Intermediate Hamiltonians for the cosh potential

In the continuum in three dimensions, H = −∇² + V(r) (ħ = 1, mass ½), with V(r) = 0.5 cosh(r). Bound the lowest level E with ℓ = 0 and with ℓ = 1, by splitting off a solvable harmonic Hamiltonian H₀ and projecting the rest on N functions. Errors, in brackets, are relative to the kinetic energy.

Bounds are rounded outwards (lower ones down, upper ones up). Errors come from the printed numbers.

Write H = H₀ + W with W > 0. By Cauchy–Schwarz, W ≥ Σ|i⟩(B⁻¹)ᵢⱼ⟨j| for any N functions, where Bᵢⱼ = ⟨i|1/W|j⟩. Bazley takes H₀'s lowest eigenstates, so the levels are bounded below by those of an N×N matrix, but capped at the first level of H₀ that is left out. Ritz's upper bound uses ⟨i|W|j⟩ in place of B⁻¹. Integrals and eigenvalues are enclosed in interval arithmetic, and errors are measured from the middle of a validated node count's interval. The tables give that matrix's lowest eigenvalue (the lower end of its enclosure), the cap, and the resulting bounds.

For ℓ = 0, 2.26670925 < E < 2.26670927, with a kinetic energy near 1.00, and the next level is between 5.199147 and 5.199148, with a kinetic energy near 2.85. The base potential 0.06 + 0.36r² leaves W = 0.5 cosh(r) − 0.06(1 + 6r²). H₀'s levels begin 1.86, 4.26 and 6.66, and its first two reduced radial functions are r e^(−3r²/10) and (1 − 2r²/5)r e^(−3r²/10). In the first, ⟨1/W⟩ ≈ 2.70524, whose inverse 0.369653 replaces ⟨W⟩ ≈ 0.430489. For N = 2, with normalized functions, B ≈ [[2.705241, 0.4253757], [0.4253757, 1.554584]] and B⁻¹ ≈ [[0.386272, −0.105694], [−0.105694, 0.672180]].
N | matrix's lowest | cap | lower | Ritz | lower, next level
1 | 2.2297 | 4.26 | 2.229 (3.8%) | 2.291 (2.4%) | 4.26 (33%)
2 | 2.2421 | 6.66 | 2.242 (2.5%) | 2.2712 (0.45%) | 4.93 (9.4%)
3 | 2.26497 | 9.06 | 2.2649 (0.18%) | 2.26762 (0.091%) | 5.161 (1.3%)
4 | 2.266567 | 11.46 | 2.26656 (0.015%) | 2.266730 (0.0021%) | 5.172 (0.95%)
6 | 2.266707199996 | 16.26 | 2.2667071 (0.00022%) | 2.2667123 (0.00030%) | 5.19881 (0.012%)

Lowering the base to 0.36r² − 3.5 makes W more nearly constant, but lowers the caps. In its lowest state, ⟨1/W⟩ ≈ 0.251880, whose inverse 3.97014 replaces ⟨W⟩ ≈ 3.99049. For N = 2, with normalized functions, B ≈ [[0.251880, 0.0109155], [0.0109155, 0.217796]] and B⁻¹ ≈ [[3.97879, −0.199409], [−0.199409, 4.60145]].
N | matrix's lowest | cap | lower | Ritz | lower, next level
1 | 2.27014 | 0.7 | 0.70 (157%) | 2.291 (2.4%) | 0.70 (158%)
2 | 2.26569 | 3.1 | 2.2656 (0.11%) | 2.2712 (0.45%) | 3.10 (74%)
3 | 2.266387 | 5.5 | 2.26638 (0.033%) | 2.26762 (0.091%) | 5.1958 (0.12%)
4 | 2.2666908 | 7.9 | 2.266690 (0.0019%) | 2.266730 (0.0021%) | 5.1958 (0.12%)
6 | 2.26670821 | 12.7 | 2.2667082 (0.00011%) | 2.2667123 (0.00030%) | 5.199092 (0.0019%)
The cap sets the lower bound on E at N = 1.
The lowered base gives the better lower bound on E at N = 2, 3, 4 and 6.

For ℓ = 1, 3.59193967 < E < 3.59193968, with a kinetic energy near 1.80, and the next level is between 6.826551 and 6.826552, with a kinetic energy near 3.90. With the base 0.06 + 0.36r², H₀'s levels begin 3.06, 5.46 and 7.86, and its first two reduced radial functions are r²e^(−3r²/10) and (1 − 6r²/25)r²e^(−3r²/10). In the first, ⟨1/W⟩ ≈ 2.357924, whose inverse 0.424102 replaces ⟨W⟩ ≈ 0.638096. For N = 2, with normalized functions, B ≈ [[2.357924, 0.8375709], [0.8375709, 1.380410]] and B⁻¹ ≈ [[0.540621, −0.328025], [−0.328025, 0.923453]].
N | matrix's lowest | cap | lower | Ritz | lower, next level
1 | 3.484 | 5.46 | 3.48 (6.2%) | 3.70 (6.0%) | 5.46 (35%)
2 | 3.5625 | 7.86 | 3.562 (1.7%) | 3.5959 (0.22%) | 6.42 (10%)
3 | 3.58463 | 10.26 | 3.5846 (0.41%) | 3.5949 (0.16%) | 6.781 (1.2%)
4 | 3.591773 | 12.66 | 3.59177 (0.0094%) | 3.59215 (0.012%) | 6.784 (1.1%)
6 | 3.5919173 | 17.46 | 3.591917 (0.0013%) | 3.591956 (0.00091%) | 6.82616 (0.010%)

Lowering the base to 0.36r² − 3.5 makes W more nearly constant, but lowers the caps. In its lowest state, ⟨1/W⟩ ≈ 0.2429675, whose inverse 4.11578 replaces ⟨W⟩ ≈ 4.19810. For N = 2, with normalized functions, B ≈ [[0.2429675, 0.02437506], [0.02437506, 0.1966493]] and B⁻¹ ≈ [[4.16760, −0.516582], [−0.516582, 5.14923]].
N | matrix's lowest | cap | lower | Ritz | lower, next level
1 | 3.6158 | 1.9 | 1.90 (94%) | 3.70 (6.0%) | 1.90 (126%)
2 | 3.59045 | 4.3 | 3.5904 (0.086%) | 3.5959 (0.22%) | 4.30 (65%)
3 | 3.59083 | 6.7 | 3.5908 (0.063%) | 3.5949 (0.16%) | 6.70 (3.2%)
4 | 3.5918816 | 9.1 | 3.591881 (0.0033%) | 3.59215 (0.012%) | 6.8222 (0.11%)
6 | 3.59193115 | 13.9 | 3.5919311 (0.00048%) | 3.591956 (0.00091%) | 6.82639 (0.0041%)
The cap sets the lower bound on E at N = 1.
The lowered base gives the better lower bound on E at N = 2, 3, 4 and 6.